Sharing the field among bonds: the XYZ model in a field on a graph of six sites and six bonds

Each site has a spin ½ with Pauli matrices X, Y, Z, and a string is a product of these. Enclose the lowest eigenvalue E₀ of
  (a) H = −2X₁X₂ − Y₁Y₂ − 2X₂X₃ − Y₂Y₃ − 2X₂X₄ − Y₂Y₄ − Z₂Z₄ − 2X₂X₅ − Y₂Y₅ − Z₂Z₅ − 2X₄X₆ − Z₄Z₆ − 2X₅X₆ − Z₅Z₆ − 3Z₁ − 6Z₂ − 3Z₃ − 2Z₄ − 2Z₅ − 3Z₆
  (b) H = 2X₁X₂ + 2X₂X₃ + 2X₂X₄ + Y₂Y₄ + Z₂Z₄ + 2X₂X₅ + Y₂Y₅ + Z₂Z₅ + 2X₄X₆ − Z₄Z₆ + 2X₅X₆ − Z₅Z₆ − 4Z₁ − 4Z₂ − 4Z₃ − 4Z₄ − 4Z₅ − 2Z₆
  (c) H = −16X₁X₂ + 2Z₁Z₂ − 16X₂X₃ + 2Z₂Z₃ − 17X₂X₄ − Y₂Y₄ + Z₂Z₄ − 9X₂X₅ − Y₂Y₅ − 7X₄X₆ + Y₄Y₆ + 2Z₄Z₆ − 7X₅X₆ + Y₅Y₆ + 2Z₅Z₆ − 6Z₁ − 21Z₂ − 6Z₃ − 9Z₄ − 6Z₅ − 6Z₆

Bounds are rounded outwards (lower ones down, upper ones up). Percentages come from the rounded numbers as printed.

(a) Giving each term its own lowest eigenvalue, E₀ ≥ −39. On one bond, ZZ = q = ±1 is conserved, so YY = −qXX and the second Z is q times the first. That leaves two anticommuting strings, so xXX + yYY + zZZ with fields −b and −b′ has the lowest level qz − √((x − qy)² + (b + qb′)²), listed below for q = 1 and then −1. Each site's field may be divided among its bonds so as to raise the total. Split H into the left sides of
  −2X₁X₂ − Y₁Y₂ − 3Z₁ − Z₂ ≥ min(−√(1² + 4²), −√(3² + 2²)) = −√17
  −2X₂X₃ − Y₂Y₃ − (1/2)Z₂ − 3Z₃ ≥ min(−√(1² + (7/2)²), −√(3² + (5/2)²)) = −√61/2
  −2X₂X₄ − Y₂Y₄ − Z₂Z₄ − 3Z₂ + (1/2)Z₄ ≥ min(−1 − √(1² + (5/2)²), 1 − √(3² + (7/2)²)) = −1 − √29/2
  −2X₂X₅ − Y₂Y₅ − Z₂Z₅ − (3/2)Z₂ − (1/2)Z₅ ≥ min(−1 − √(1² + 2²), 1 − √(3² + 1²)) = −1 − √5
  −2X₄X₆ − Z₄Z₆ − (5/2)Z₄ − Z₆ ≥ min(−1 − √(2² + (7/2)²), 1 − √(2² + (3/2)²)) = −1 − √65/2
  −2X₅X₆ − Z₅Z₆ − (3/2)Z₅ − 2Z₆ ≥ min(−1 − √(2² + (7/2)²), 1 − √(2² + (1/2)²)) = −1 − √65/2
So E₀ ≥ −4 − √5 − √17 − √29/2 − √61/2 − √65 ≥ −25.0192.

For an upper bound, take these blocks side by side (unnormalized, with Z = 1 on ↑):
  |↑↑↑⟩ on sites 1, 2 and 3, with ⟨Z₁⟩ = ⟨Z₂⟩ = ⟨Z₃⟩ = 1, ⟨X₂⟩ = ⟨Y₂⟩ = ⟨X₁X₂⟩ = ⟨Y₁Y₂⟩ = ⟨X₂X₃⟩ = ⟨Y₂Y₃⟩ = 0
  7|↑↑↑⟩ + |↑↓↓⟩ + |↓↑↓⟩ on sites 4, 5 and 6, with ⟨X₄⟩ = ⟨Y₄⟩ = ⟨X₅⟩ = ⟨Y₅⟩ = 0, ⟨Z₄⟩ = ⟨Z₅⟩ = ⟨Z₄Z₆⟩ = ⟨Z₅Z₆⟩ = 49/51, ⟨Z₆⟩ = 47/51, ⟨X₄X₆⟩ = ⟨X₅X₆⟩ = 14/51
A term's mean is the product of its parts' means in the blocks. This gives ⟨H⟩ = −49/51 − 49/51 − 2·(14/51) − 49/51 − 2·(14/51) − 49/51 − 3 − 6 − 3 − 2·(49/51) − 2·(49/51) − 3·(47/51) = −1201/51 ≤ −23.5490.

Hence −25.0192 ≤ E₀ ≤ −23.5490, a gap of 6.2% of the trial energy's depth below the spectrum's mean (at 0). Numerically (uncertified) E₀ ≈ −23.8843, so the lower bound has 77% of the slack.

(b) Term by term, E₀ ≥ −40. Split H into the left sides of
  2X₁X₂ − 4Z₁ ≥ min(−√(2² + 4²), −√(2² + 4²)) = −2√5
  2X₂X₃ − 4Z₃ ≥ −2√5
  2X₂X₄ + Y₂Y₄ + Z₂Z₄ − 2Z₂ − 3Z₄ ≥ min(1 − √(1² + 5²), −1 − √(3² + 1²)) = −1 − √10
  2X₂X₅ + Y₂Y₅ + Z₂Z₅ − 2Z₂ − 3Z₅ ≥ −1 − √10
  2X₄X₆ − Z₄Z₆ − Z₄ − Z₆ ≥ min(−1 − √(2² + 2²), 1 − √(2² + 0²)) = −1 − 2√2
  2X₅X₆ − Z₅Z₆ − Z₅ − Z₆ ≥ −1 − 2√2
So E₀ ≥ −4 − 4√2 − 4√5 − 2√10 ≥ −24.9257.

For an upper bound, start from the state with Z₁ = Z₂ = Z₃ = Z₄ = Z₅ = Z₆ = 1. With c = cos θ and s = sin θ, U = exp(iθG/2) has U†PU = cP + i·sPG if P anticommutes with G. Apply U in turn for
  G = Y₄X₆, c₁ = 24/25, s₁ = 7/25
  G = Y₅X₆, c₂ = 24/25, s₂ = 7/25
  G = X₂Y₃, c₃ = 24/25, s₃ = 7/25
  G = Y₁X₂, c₄ = 24/25, s₄ = 7/25
Only products of the fixed strings have nonzero means in the starting state, so ⟨X₁X₂⟩ = −s₄ = −7/25, ⟨X₂X₃⟩ = −s₃ = −7/25, ⟨X₂X₄⟩ = ⟨Y₂Y₄⟩ = ⟨X₂X₅⟩ = ⟨Y₂Y₅⟩ = 0, ⟨Z₂Z₄⟩ = c₁c₃c₄ = 13824/15625, ⟨Z₂Z₅⟩ = c₂c₃c₄ = 13824/15625, ⟨X₄X₆⟩ = −s₁ = −7/25, ⟨Z₄Z₆⟩ = ⟨Z₅⟩ = c₂ = 24/25, ⟨X₅X₆⟩ = −s₂ = −7/25, ⟨Z₅Z₆⟩ = ⟨Z₄⟩ = c₁ = 24/25, ⟨Z₁⟩ = c₄ = 24/25, ⟨Z₂⟩ = c₃c₄ = 576/625, ⟨Z₃⟩ = c₃ = 24/25, ⟨Z₆⟩ = c₁c₂ = 576/625. This gives ⟨H⟩ = 2·(−7/25) + 2·(−7/25) + 13824/15625 + 13824/15625 + 2·(−7/25) − 24/25 + 2·(−7/25) − 24/25 − 4·(24/25) − 4·(576/625) − 4·(24/25) − 4·(24/25) − 4·(24/25) − 2·(576/625) ≤ −23.2801.

Hence −24.9257 ≤ E₀ ≤ −23.2801, a gap of 7.1% of the trial energy's depth below the spectrum's mean (at 0). Numerically E₀ ≈ −23.7044, so the lower bound has 74% of the slack.

(c) Term by term, E₀ ≥ −139. Split H into the left sides of
  −16X₁X₂ + 2Z₁Z₂ − 6Z₁ − 6Z₂ ≥ min(2 − √(16² + 12²), −2 − √(16² + 0²)) = −18
  −16X₂X₃ + 2Z₂Z₃ − 6Z₂ − 6Z₃ ≥ −18
  −17X₂X₄ − Y₂Y₄ + Z₂Z₄ − 6Z₂ − 6Z₄ ≥ min(1 − √(16² + 12²), −1 − √(18² + 0²)) = −19
  −9X₂X₅ − Y₂Y₅ − 3Z₂ − 3Z₅ ≥ min(−√(8² + 6²), −√(10² + 0²)) = −10
  −7X₄X₆ + Y₄Y₆ + 2Z₄Z₆ − 3Z₄ − 3Z₆ ≥ min(2 − √(8² + 6²), −2 − √(6² + 0²)) = −8
  −7X₅X₆ + Y₅Y₆ + 2Z₅Z₆ − 3Z₅ − 3Z₆ ≥ −8
So E₀ ≥ −81.

Both values of q tie on every bond, as these fields are tuned to make a product state exact. With ⟨Z⟩ = 1/3 and ⟨X⟩ = 2√2/3 on every site, ⟨H⟩ = −72·(8/9) + 9·(1/9) − 54·(1/3) = −81. The bounds meet, so E₀ = −81.